Bounds from concavity in the attractive Hubbard model on a chain with triangles, pentagons and four sites per cell at n = 3/8

Spin-½ electrons move on an infinite one-dimensional lattice with sites A, B, C and D in each cell. Each cell's bonds, with the far end's cell offset in brackets, are of four types:
  α: A–C, B–C
  β: C–D, C–D(1)
  γ: B–A(1)
  δ: D–D(1)
Coordination numbers are 2 for A and B, and 4 for C and D.

  H = −Σ_bonds t T_ij + Σ_sites U d_i,

with T_ij = Σ_σ (c†_iσ c_jσ + h.c.), n_i = n_i↑ + n_i↓ and d_i = n_i↑ n_i↓. Here t = 1 and U = −4. There are n = 3/8 electrons per site, or 3/2 per cell, and e is the ground-state energy per site. What do energy bounds at other values of U prove about w = ⟨∂H/∂U⟩ per site, in any ground state at U = −4?

Bounds on e and w are rounded outwards (lower ones down, upper ones up), and a tiny safety margin can shift even round values. Gaps come from the printed numbers.

Here w = 0.5⟨d_i on A and B⟩ + 0.25⟨d_i on C⟩ + 0.25⟨d_i on D⟩, averaged over equivalent terms. The ground state at U = −4 is a trial state at any other U, so e(U) ≤ e(−4) + (U + 4)w. A lower bound at a larger U therefore limits w from below, and one at a smaller U from above.

Lower bounds come from Anderson's argument. In a symmetry-averaged state equivalent terms have equal means, so one cell of H − μ Σ n_i has the same mean as any cluster operator h with the same total coefficient for each type of term. That mean is at least the lowest level of h over all particle numbers, or the sum of these if several clusters share h. The equivalent sites are A ~ B. The coefficients are optimized on the sites A0 C0 D0 D1 (I) and B0 C0 A1 D1 (II), and then on B0 C0 D0 A1 C1 D1 D2, there with T_ij and S_i·S_j allowed on further pairs (S_i the spin at i), in 1 s a point. Sites are named by position, so B1 is site B of cell 1. Upper bounds are from matrix-product states of bond dimension up to 56. The gap between the two is given relative to the energy that the upper bound gains over uncorrelated sites, filled at random so as to minimize just the on-site terms.

At U = −4, with sites numbered from 1 as listed, the coefficients on four sites, at μ = −3.29, round to
  h on I = −1.3 T_12 − 1.95(T_23 + T_24)/2 − T_34 − 3.46 d_1 − 3.92 d_2 − 4.03(d_3 + d_4)/2 + 2.3 n_1 + 2.94 n_2 + 3.27(n_3 + n_4)/2.
  h on II = −0.7 T_12 − 0.05 T_24 − T_13 − 3.63 d_1 − 0.91 d_3 − 0.08 d_2 + 0.03 d_4 + 3.19 n_1 + 1.09 n_3 + 0.35 n_2 + 0.02 n_4.
With 0, 1, 2, … electrons the lowest levels are about 0.00, −0.16, −1.319, −0.23, −0.66, 1.22, 1.95, 4.83, 5.61 on I; 0.000, 0.001, 0.003, 0.05, 0.12, 0.65, 0.95, 3.56, 4.71 on II. The proved minima give e ≥ [−1.3187 − 0.0001 − 3.29 × 1.5]/4 ≥ −1.564. A separate certificate, not shown, has less rounded coefficients, and its own minima over all particle numbers give −1.563.

At U = −8, the coefficients on four sites, at μ = −4.71, round to
  h on I = −1.11 T_12 − 1.99(T_23 + T_24)/2 − T_34 − 4.41 d_1 − 8.09 d_2 − 8(d_3 + d_4)/2 + 2.34 n_1 + 4.53 n_2 + 4.71(n_3 + n_4)/2.
  h on II = −0.89 T_12 − 0.01 T_24 − T_13 − 9.71 d_1 − 1.88 d_3 + 0.09 d_2 + 5.78 n_1 + 1.3 n_3 + 0.18 n_2.
The levels are about 0.00, 0.71, −1.023, 0.33, −0.982, 1.12, 0.62, 3.30, 2.66 on I; 0.000, −0.004, −0.011, −0.003, −0.0003, 0.33, 0.47, 2.52, 3.02 on II. The proved minima give e ≥ [−1.0227 − 0.0106 − 4.71 × 1.5]/4 ≥ −2.025. A separate certificate with less rounded coefficients gives −2.024.

The table's other lower bounds, including all those on 7 sites, come from separate certificates that are not shown. Unless stated otherwise, what follows uses the better lower bound in each row.
U | lower bound, 4 sites | lower bound, 7 sites | upper bound | uncorrelated sites | gap
−16 | −3.274 | −3.174 | – | – | –
−12 | −2.615 | −2.483 | – | – | –
−8 | −2.024 | −1.843 | −1.791 | −1.500 | 18%
−6 | −1.773 | −1.560 | – | – | –
−4 | −1.563 | −1.319 | −1.252 | −0.750 | 13%
−3 | −1.477 | −1.219 | – | – | –
−2 | −1.402 | −1.137 | −1.071 | −0.375 | 9.5%
−1 | −1.339 | −1.071 | – | – | –
0 | −1.286 | −1.024 | – | – | –

The chords from U = −4 are:
  to −16: w ≤ (−1.252 + 3.174)/12 ≤ 0.161
  to −12: w ≤ (−1.252 + 2.483)/8 ≤ 0.154
  to −8: w ≤ (−1.252 + 1.843)/4 ≤ 0.148
  to −6: w ≤ (−1.252 + 1.560)/2 ≤ 0.154
  to −3: w ≥ (−1.219 + 1.252) ≥ 0.033
  to −2: w ≥ (−1.137 + 1.252)/2 ≥ 0.057
  to −1: w ≥ (−1.071 + 1.252)/3 ≥ 0.060
  to 0: w ≥ (−1.024 + 1.252)/4 ≥ 0.057
So 0.060 ≤ w ≤ 0.148, from U = −1 and −8. The trial state has 0.109 (uncertified). With four sites the range is −0.009 to 0.169. The short chord to −3 is not the best, and over so small a step the gap 0.067 amounts to 0.067 in w.

At U = −8 the best chords go to −4 and −16: w ≥ (−1.319 + 1.791)/4 ≥ 0.118 and w ≤ (−1.791 + 3.174)/8 ≤ 0.173, against 0.154 in the trial state.
At U = −2 the best chords go to 0 and −6: w ≥ (−1.024 + 1.071)/2 ≥ 0.023 and w ≤ (−1.071 + 1.560)/4 ≤ 0.123, against 0.072 in the trial state.
These two ranges overlap, so they do not prove that w changes at all. Concavity also fills in the table: e(−3.5) is at least the average of −1.319 and −1.219, so at least −1.269, and at most −1.252 + 0.5 × (0.148) ≤ −1.178.